Lowest level of a dodecomino with hard, free and attractive walls

· · A · ·
B C D E F
G H I J ·
· K L · ·

In the union of these 12 unit squares, a particle has the energy ∫|∇ψ|² + ∮αψ², so that ∂ψ/∂n + αψ = 0 on the boundary. Here α = −2 along the left of BG, the left of A and the right of F; α = 0 (free, or Neumann) along the top of BC, the left of K and the top of A; and α = ∞ (hard, ψ = 0) on every other wall. Bound the lowest eigenvalue λ, in the continuum, and decide its sign. Then bound the probabilities of some well-occupied squares.

Bounds, including those on probabilities, are rounded outwards (lower ones down, upper ones up). Gaps and the probabilities' ranges come from the printed numbers.

Along a straight run of squares, the energy per unit probability is at least the lowest level of an interval with the same length and end coefficients.

direction | runs | length | α at the ends | level ≥
along x | A | 1 | −2, ∞ | −3.6673
along x | BCDEF | 5 | −2, −2 | −4.0008
along x | GHIJ | 4 | −2, ∞ | −4.0000
along x | KL | 2 | 0, ∞ | 0.6168
along y | ADIL | 4 | 0, ∞ | 0.1542
along y | BG | 2 | 0, ∞ | 0.6168
along y | CHK | 3 | 0, ∞ | 0.2741
along y | EJ | 2 | ∞, ∞ | 2.4674
along y | F | 1 | ∞, ∞ | 9.8696

No square's two runs are cheaper than D's, so slicing gives λ ≥ −3.8466.

From above, try a piecewise bilinear ψ with these corner values:

 ·  ·  0  0  ·  ·
15  2  0  0  0  0
11  1  0  0  0  0
 0  0  0  0  0  ·
 ·  0  0  0  ·  ·

Summed over A to L, ∫|∇ψ|² = (0 + 840 + 16 + 0 + 0 + 0 + 466 + 4 + 0 + 0 + 0 + 0)/6 = 221 and ∫ψ² = (0 + 2310 + 28 + 0 + 0 + 0 + 532 + 4 + 0 + 0 + 0 + 0)/36 = 479/6. The integral of ψ² is 632/3 where α = −2. So λ ≤ −1202/479 ≤ −2.509.

Hersch's method gives each shared edge its own number p, and adds p∫ψ² over that edge to the energy on one side and −p∫ψ² on the other, which changes nothing in total. Each square then separates into intervals with these Robin coefficients at their ends (α at walls), and λ is at least the lowest square's level. The table gives each interval's two coefficients and its ground state, with rounded constants and coordinates measured within the square, and adds up the exact levels, each rounded down.

square | x ends: ground state | y ends: ground state | level ≥
A | (−2, ∞): sinh(1.92(1−x)) | (0.311, 0): cos(0.530(1−y)) | −3.6673 + 0.2812 = −3.3861
B | (−2, 1.998): cosh(2.00(1−x) + 3.8) | (0.78, 0): cos(0.783(1−y)) | −4.0002 + 0.6135 = −3.3867
C | (−1.998, 1.87): cosh(2.00(1−x) + 1.7) | (0.787, 0): cos(0.786(1−y)) | −4.0019 + 0.6178 = −3.3841
D | (−1.87, 2.675): sinh(1.85(1−x) + 0.85) | (0.528, −0.311): sin(0.222y + 0.40) | −3.4352 + 0.0492 = −3.3860
E | (−2.675, 3.623): sinh(2.67(1−x) + 0.94) | (0.742, ∞): sin(1.94(1−y)) | −7.1350 + 3.7507 = −3.3843
F | (−3.623, −2): cosh(3.64(1−x) − 0.62) | (∞, ∞): sin(πy) | −13.2512 + 9.8696 = −3.3816
G | (−2, 1.781): cosh(2.00(1−x) + 1.4) | (∞, −0.78): sin(0.795y) | −4.0172 + 0.6316 = −3.3856
H | (−1.781, 1.843): sinh(1.78(1−x) + 2.0) | (2.183, −0.787): sinh(0.470y + 0.22) | −3.1657 − 0.2208 = −3.3865
I | (−1.843, 2.101): sinh(1.84(1−x) + 1.4) | (1.088, −0.528): sinh(0.110y + 0.10) | −3.3736 − 0.0122 = −3.3858
J | (−2.101, ∞): sinh(2.03(1−x)) | (∞, −0.742): sin(0.857y) | −4.1198 + 0.7352 = −3.3846
K | (0, 1.872): cos(1.06x) | (∞, −2.183): sinh(2.12y) | 1.1169 − 4.4992 = −3.3823
L | (−1.872, ∞): sinh(1.77(1−x)) | (∞, −1.088): sinh(0.518y) | −3.1171 − 0.2687 = −3.3858

Hence λ ≥ −3.3867, set by B. Subdividing tightens this. Each row below uses the optimal p on its grid for the lower bound, and Rayleigh–Ritz with piecewise biquadratic functions for the upper one. The best trial state's kinetic energy is 4.61. Graded parts grow as 1:3:5:… from both ends.

parts per side | numbers p | functions | lower | upper | gap/kinetic energy | time
1 | 15 | 44 | −3.3864 | −3.3230 | 1.4% | 8 ms
2 equal | 78 | 186 | −3.3858 | −3.3794 | 0.14% | 20 ms
4 graded | 348 | 758 | −3.3854 | −3.3837 | 0.037% | 40 ms
8 graded | 1464 | 3054 | −3.38506 | −3.38475 | 0.0067% | 0.1 s
16 graded | 6000 | 12254 | −3.384955 | −3.384859 | 0.0021% | 0.7 s

The attraction pulls λ below zero, which the bilinear trial state is the first to prove.

Add a potential ±v where the ground state has probability P. As a trial state it gives λ(±v) ≤ λ ± vP, so with λ ≤ −3.384859, Hersch's lower bounds on λ(+v) and λ(−v) confine P.

place | v | λ(+v) ≥ | λ(−v) ≥ | proved range of P | best trial state
B | 0.1 | −3.305024 | −3.465417 | 79.8% to 80.6% | 80.2%
G | 0.1 | −3.367339 | −3.403063 | 17.5% to 18.3% | 17.9%